Proving Temple's hypothesis for ¹Σg⁺, ³Σu⁺ and ¹Σu⁺ in LiH₄⁵⁺ (line, R = 1.5 bohr)

Two electrons move in the continuum around fixed nuclei: H(1), H(2), Li, H(3) and H(4) lie on a line in that order, with spacing R, where R = 1.5. In atomic units Ĥ = h₁ + h₂ + 1/r₁₂, with h = −∇²/2 − 1/r_H(1) − 1/r_H(2) − 3/r_Li − 1/r_H(3) − 1/r_H(4). Energies omit the nuclear repulsion, 2·1/1.5 + 2·3/1.5 + 1/3 + 2·3/3 + 2·1/4.5 + 1/6 ≈ 8.278. The point group is D∞h, of whose rotations about the z axis only multiples of 45° are used to sort the states. In each of the sectors ¹Σg⁺ (totally symmetric), ³Σu⁺ (transforming like z) and ¹Σu⁺, the levels are E₀ ≤ E₁ ≤ …, with each multiplet counted once. How much repulsion must a bound on E₁ keep for Temple's inequality to bound E₀?

Bounds are rounded outwards (lower ones and ρ down, upper ones up). Gaps and widths come from the printed numbers, and the gaps are rounded up.

For a normalized ψ of K symmetrized correlated Gaussians, λ = ⟨Ĥ⟩ is an upper bound and r = (Ĥ − λ)ψ is the residual. If λ < ρ ≤ E₁, then (Ĥ − E₀)(Ĥ − ρ) ≥ 0, which gives Temple's E₀ ≥ λ − ‖r‖²/(ρ − λ). Even with half its kinetic energy, h is certified to stay above −12.9. So with T the electrons' kinetic energy and any s > 0, Ĥ + c ≥ (T + s)/2 for c = 25.8 + s/2. Dividing the product by Ĥ + c discounts the residual's short wavelengths, and gives the weighted bound E₀ ≥ λ − μ(ρ + c)/(ρ − λ) for a certified μ ≥ 2⟨r|(T + s)⁻¹|r⟩. Both norms are rounded up far enough to cover the rounding of λ.

The states of h below −1.26 are counted by the eigenvalues above 1 of its Birman–Schwinger kernel. Expanding that in 1925 Sturmians, with a bound on the rest, shows that eigenvalue number 24 is at most 0.987, so there are only 23: 5×σg + 4×σu + 3×πu + 2×πg + δg + δu. Gaussian orbitals |i⟩ approximate those, and 3×σg + πu + 2×σu + πg more, marked °, allow for correlation. Bounds on their residuals prove h ≥ Σ eᵢ|i⟩⟨i| − 1.26(1 − P), where P projects on all 32. These are the main ones used below, with their radius about the centre of charge, their mean inverse distance from each kind of centre (which shows where they sit) and their e:

orbital | √⟨r²⟩ | ⟨1/r_H(1)⟩ | ⟨1/r_H(2)⟩ | ⟨1/r_Li⟩ | e
1σg | 0.580 | 0.33 | 0.67 | 3.00 | −6.506
1σu | 1.62 | 0.41 | 0.90 | 0.78 | −3.512
2σg | 1.90 | 0.45 | 0.84 | 0.80 | −3.229
2σu | 2.8 | 0.67 | 0.51 | 0.52 | −2.352
3σg | 2.4 | 0.51 | 0.49 | 0.66 | −2.342
4σg | 2.9 | 0.46 | 0.57 | 0.47 | −1.975
3σu | 3.1 | 0.34 | 0.42 | 0.38 | −1.580
4σu | 3.8 | 0.40 | 0.44 | 0.47 | −1.374
7σg° | 2.3 | 0.47 | 1.01 | 0.82 | −0.866
5σu° | 2.6 | 0.56 | 0.88 | 0.99 | −0.690
6σu° | 3.0 | 1.06 | 0.46 | 0.51 | −0.152

Without repulsion a configuration has its bare energy, the sum of its e. A state with an electron outside P is only known to lie above −6.506 − 1.26 = −7.766, a ceiling on every bound from these orbitals. Bazley's projection restores part of the repulsion: by Cauchy–Schwarz, 1/r₁₂ is at least the operator that is (Q r₁₂ Q)⁻¹ on a set Q of configurations and 0 elsewhere, so that replacement lowers every level. A bound is set either by an eigenvalue of the matrix inside Q or by something left outside. Q starts from the lowest two configurations. Each later step adds the lowest one outside if that holds the bound down, and otherwise the one that gains most at that step. The first few give a certificate: with their bare energies D on a diagonal and a rounded matrix M ≥ Q r₁₂ Q, completing squares in D + M⁻¹ − x leaves as many negative ones as there are eigenvalues below x. That is done with the exact M⁻¹ and shown rounded, without terms under 0.0005, and rounding M and x can leave it a little below the table's row for the same configurations. The conclusions use each table's last row, and not these short certificates. Each table also shows how far below λ the two bounds on E₀ fall with that ρ, rounded up.

¹Σg⁺ has 8·9/2 (σg⊗σg) + 6·7/2 (σu⊗σu) + 4·5/2 (πu⊗πu) + 3·4/2 (πg⊗πg) + 1·2/2 (δg⊗δg) + 1·2/2 (δu⊗δu) = 75 configurations. With K = 128 (30 s), λ = −11.2947112, ‖r‖² = 0.379, s = 5, c = 28.3 and μ = 1.80×10⁻⁶.

added to Q | its bare energy | ρ set by | ρ | ρ − λ | Temple gap | weighted gap
nothing |  | 1σg 2σg | −9.735 | 1.5597112 | 0.243 | 0.0000215
(1σg)² | −6.506 − 6.506 = −13.012 | 1σg 2σg | −9.735 | 1.5597112 | 0.243 | 0.0000215
1σg 2σg | −6.506 − 3.229 = −9.735 | Q's matrix | −9.164 | 2.1307112 | 0.178 | 0.0000162
1σg 4σg | −6.506 − 1.975 = −8.481 | Q's matrix | −9.148 | 2.1467112 | 0.177 | 0.0000161
1σg 3σg | −6.506 − 2.342 = −8.848 | Q's matrix | −9.140 | 2.1547112 | 0.176 | 0.0000161
(1σu)² | −3.512 − 3.512 = −7.024 | Q's matrix | −9.132 | 2.1627112 | 0.176 | 0.0000160
1σg 7σg° | −6.506 − 0.866 = −7.372 | Q's matrix | −9.125 | 2.1697112 | 0.175 | 0.0000160
all 75 |  | Q's matrix | −9.088 | 2.2067112 | 0.172 | 0.0000157

Dropping the repulsion already gives ρ > λ. For the first three, with x = −9.149:

rows of M | rows of M⁻¹, to four decimals | diagonal of D + M⁻¹ − x
0.733  −0.211  −0.021 | 1.4145  0.1707  0.0377 | −2.4485
−0.211  1.843  −0.427 | 0.1707  0.5837  0.0929 | −0.0023
−0.021  −0.427  2.721 | 0.0377  0.0929  0.3824 | 1.0504

The quadratic form is about −2.449(v₁ − 0.070v₂ − 0.015v₃)² + 1.051(v₃ + 0.091v₂)² + 0.0009v₂². Outside Q nothing is below 1σg 3σg at −8.848, so E₁ ≥ −9.149, against the table's −9.148.

³Σu⁺ has 8·6 (σg⊗σu) + 4·3 (πu⊗πg) + 1·1 (δg⊗δu) = 61 configurations. With K = 256 (98 s), λ = −9.3456206, ‖r‖² = 0.246, s = 5, c = 28.3 and μ = 2.33×10⁻⁶.

added to Q | its bare energy | ρ set by | ρ | ρ − λ | Temple gap | weighted gap
nothing |  | 1σg 2σu | −8.858 | 0.4876206 | 0.505 | 0.0000929
1σg 1σu | −6.506 − 3.512 = −10.018 | 1σg 2σu | −8.858 | 0.4876206 | 0.505 | 0.0000929
1σg 2σu | −6.506 − 2.352 = −8.858 | Q's matrix | −8.454 | 0.8916206 | 0.276 | 0.0000519
1σg 4σu | −6.506 − 1.374 = −7.880 | Q's matrix | −8.432 | 0.9136206 | 0.270 | 0.0000507
1σg 5σu° | −6.506 − 0.690 = −7.196 | Q's matrix | −8.423 | 0.9226206 | 0.267 | 0.0000502
1σg 6σu° | −6.506 − 0.152 = −6.658 | Q's matrix | −8.421 | 0.9246206 | 0.267 | 0.0000501
1σu 3σg | −3.512 − 2.342 = −5.854 | Q's matrix | −8.420 | 0.9256206 | 0.266 | 0.0000501
all 61 |  | Q's matrix | −8.410 | 0.9356206 | 0.263 | 0.0000496

Dropping the repulsion already gives ρ > λ. For the first three, with x = −8.433:

rows of M | rows of M⁻¹, to four decimals | diagonal of D + M⁻¹ − x
1.657  −0.456  −0.137 | 0.6419  0.1240  0.0520 | −0.9431
−0.456  2.678  −0.758 | 0.1240  0.4218  0.0962 | −0.0032
−0.137  −0.758  3.500 | 0.0520  0.0962  0.3086 | 0.8616

The quadratic form is about −0.943(v₁ − 0.132v₂ − 0.055v₃)² + 0.864(v₃ + 0.119v₂)² + 0.0008v₂². Outside Q nothing is below 1σg 3σu at −8.086, so E₁ ≥ −8.433, against the table's −8.432.

¹Σu⁺ has 8·6 (σg⊗σu) + 4·3 (πu⊗πg) + 1·1 (δg⊗δu) = 61 configurations. With K = 256 (100 s), λ = −9.2796995, ‖r‖² = 0.297, s = 5, c = 28.3 and μ = 3.29×10⁻⁶.

added to Q | its bare energy | ρ set by | ρ | ρ − λ | Temple gap | weighted gap
nothing |  | 1σg 2σu | −8.858 | 0.4216995 | 0.705 | 0.0001517
1σg 1σu | −6.506 − 3.512 = −10.018 | 1σg 2σu | −8.858 | 0.4216995 | 0.705 | 0.0001517
1σg 2σu | −6.506 − 2.352 = −8.858 | Q's matrix | −8.433 | 0.8466995 | 0.351 | 0.0000772
1σg 4σu | −6.506 − 1.374 = −7.880 | Q's matrix | −8.405 | 0.8746995 | 0.340 | 0.0000749
1σg 5σu° | −6.506 − 0.690 = −7.196 | Q's matrix | −8.388 | 0.8916995 | 0.334 | 0.0000735
1σg 6σu° | −6.506 − 0.152 = −6.658 | Q's matrix | −8.384 | 0.8956995 | 0.332 | 0.0000732
1σu 4σg | −3.512 − 1.975 = −5.487 | Q's matrix | −8.383 | 0.8966995 | 0.332 | 0.0000731
all 61 |  | Q's matrix | −8.375 | 0.9046995 | 0.329 | 0.0000725

Dropping the repulsion already gives ρ > λ. For the first three, with x = −8.405:

rows of M | rows of M⁻¹, to four decimals | diagonal of D + M⁻¹ − x
1.546  −0.518  −0.188 | 0.7101  0.1616  0.0751 | −0.9029
−0.518  2.643  −0.788 | 0.1616  0.4426  0.1091 | −0.0104
−0.188  −0.788  3.474 | 0.0751  0.1091  0.3167 | 0.8417

The quadratic form is about −0.903(v₁ − 0.179v₂ − 0.083v₃)² + 0.848(v₃ + 0.145v₂)² + 0.0007v₂². Outside Q nothing is below 1σg 3σu at −8.086, so E₁ ≥ −8.405.

Below, E₀ is enclosed by λ and the smallest gap. Separate Ritz calculations bound E₁ from above. The width of E₀'s enclosure is given relative to the ionization energy (the ion's ground energy, from a separate trial function, less this level's upper bound: −6.504 + 11.294 = 4.790 for ¹Σg⁺, −6.504 + 9.345 = 2.841 for ³Σu⁺, −6.504 + 9.279 = 2.775 for ¹Σu⁺).

sector | leading configurations of E₀ → E₁ (uncertified) | E₀ | width | E₁ | E₁ − E₀
¹Σg⁺ | (1σg)² (96%) → 1σg 2σg (89%) | [−11.2947269, −11.2947112] | 0.00033% | [−9.088, −9.045] | [2.206, 2.250]
³Σu⁺ | 1σg 1σu (97%) → 1σg 2σu (94%) | [−9.3456702, −9.3456206] | 0.0017% | [−8.41, −8.393] | [0.935, 0.953]
¹Σu⁺ | 1σg 1σu (94%) → 1σg 2σu (89%) | [−9.2797720, −9.2796995] | 0.0026% | [−8.375, −8.343] | [0.904, 0.937]

The second Ritz value of ψ's Gaussians, −9.027 in ¹Σg⁺, is above E₁ and would be a false ρ. The lowest triplet is ³Σu⁺, as the same methods give ³Σg⁺ ≥ −9.162, ³Πu ≥ −8.631, ³Πg ≥ −8.075 and at least −7.837 in every other sector.